A ground-state bootstrap for a spin-½ chain with XIX, YIY, XZ and ZX terms

Each site n ∈ ℤ has a spin ½, with Pauli matrices Xₙ, Yₙ, Zₙ, and

H = Σₙ [XₙXₙ₊₂ + 0.5 YₙYₙ₊₂ + 1.5 (XₙZₙ₊₁ + ZₙXₙ₊₁)].

Without a trial state, bound ⟨XₙXₙ₊₂⟩ and the energy per site, e, in every translation-invariant ground state.

Bounds are rounded outwards (lower ones down, upper ones up). Widths and percentages come from the printed bounds.

A ground state is stationary and no local operator A can lower its energy, so ⟨[H, A]⟩ = 0 and ⟨A†[H, A]⟩ ≥ 0. Here

[H, Xₙ] = 2i(1.5Xₙ₋₁Yₙ + 1.5YₙXₙ₊₁ − 0.5Yₙ₋₂Zₙ − 0.5ZₙYₙ₊₂),
[H, Yₙ] = 2i(−1.5Xₙ₋₁Xₙ + 1.5Zₙ₋₁Zₙ − 1.5XₙXₙ₊₁ + 1.5ZₙZₙ₊₁ + Xₙ₋₂Zₙ + ZₙXₙ₊₂),
[H, Zₙ] = 2i(−1.5Zₙ₋₁Yₙ − 1.5YₙZₙ₊₁ − Xₙ₋₂Yₙ + 0.5Yₙ₋₂Xₙ + 0.5XₙYₙ₊₂ − YₙXₙ₊₂).

A semidefinite program over locally translation-invariant density matrices on four spins gives only ⟨XₙXₙ₊₂⟩ ≤ 1. Each line adds one equation, or the real part of one inequality, rescaled and with its strings translated to the origin. It was picked for its gain and brevity, from up to 12 violated ones tried at that step. Its value at the previous optimum and the program's new bound follow. Any last steps that gained almost nothing are left out.
- A = Z₂ + iZ₁Y₂: ⟨5X₁Z₂ + 6Z₁X₂ + 6X₁X₃ + 2Y₁Y₃ + 3Z₁Z₃ + 2Z₁X₄⟩ ≤ −3 (was 6.00), and now ⟨XₙXₙ₊₂⟩ ≤ 0.695.
- A = X₁Z₂ + Y₁Y₂ + Z₁X₂: ⟨4X₁Z₂ + Y₁Y₂ + 4Z₁X₂ + 7X₁X₃ + 2Y₁Y₃ + 3Z₁Z₃ + X₁Z₄ + Y₁Y₄ + Z₁X₄⟩ ≤ 0 (was 0.26), and now ⟨XₙXₙ₊₂⟩ ≤ 0.667.

Starting afresh from e ≤ 2.622:
- A = Y₁ + Y₂ − 2iZ₁Z₂: ⟨25X₁Z₂ + 12Y₁Y₂ + 25Z₁X₂ + 20X₁X₃ + 8Y₁Y₃ + 12Z₁Z₃ + 4X₁Z₄ + 4Z₁X₄⟩ ≤ −12 (was 63.01), and now e ≤ 0.190.
- A = 2X₁ − 2iY₁X₂ − iZ₁Y₂: ⟨15X₁Z₂ − 16Y₁Y₂ + 49Z₁X₂ + 36X₁X₃ + 18Y₁Y₃ − 12Z₁Z₃ − 8X₁Z₄ − 4Y₁Y₄⟩ ≤ −24 (was 25.13), and now e ≤ −0.256.
- A = 2X₂ − 2iX₁Y₂ − iY₁Z₂: ⟨49X₁Z₂ − 16Y₁Y₂ + 15Z₁X₂ + 36X₁X₃ + 18Y₁Y₃ − 12Z₁Z₃ − 4Y₁Y₄ − 8Z₁X₄⟩ ≤ −24 (was 8.39), and now e ≤ −0.492.
No short condition was found that clearly improves ⟨XₙXₙ₊₂⟩ ≥ −1.

The state may be averaged over complex conjugation and over the Pauli strings that commute with H, which settles many equations. With the remaining ones that fit the window (for single strings A within it), and the inequalities of all A on k adjacent spins, the bounds are as follows. Widths are those of e, relative to the estimate |e| ≈ 1.57052 from the trial state below.

spins | k | equations | ⟨XₙXₙ₊₂⟩ | e | width / |e| | time
3 | 1 | 0 | −1 to 0.941 | −1.622 to 0.001 | 103% | 0.04 s
4 | 2 | 0 | −1 to 0.667 | −1.622 to −0.759 | 55% | 0.07 s
5 | 3 | 6 | −0.830 to 0.381 | −1.595 to −1.064 | 34% | 0.3 s
6 | 4 | 18 | −0.128 to 0.356 | −1.595 to −1.389 | 13% | 7 s

A matrix-product state of bond dimension 32 has ⟨XₙXₙ₊₂⟩ = 0.2145 and proves e ≤ −1.57052. On six spins:

conditions | ⟨XₙXₙ₊₂⟩
equations only | −1 to 0.785
equations, k = 1 | −1 to 0.499
equations, k = 2 | −1 to 0.384
equations, k = 3 | −0.762 to 0.356
equations, k = 4 | −0.128 to 0.356
e ≤ −1.57052 only | 0.133 to 0.446
equations, k = 4, e ≤ −1.57052 | 0.161 to 0.356

The interval from commutators, of width 0.484, is 1.5 times wider than the one from the trial energy, of width 0.313. On six spins positivity alone gives e ≥ −1.595, and commutators add nothing to these digits. Without a trial state, the best bounds are −0.128 ≤ ⟨XₙXₙ₊₂⟩ ≤ 0.356 and −1.595 ≤ e ≤ −1.389. They come from the first table's row for six spins. The programs' certificates are not printed.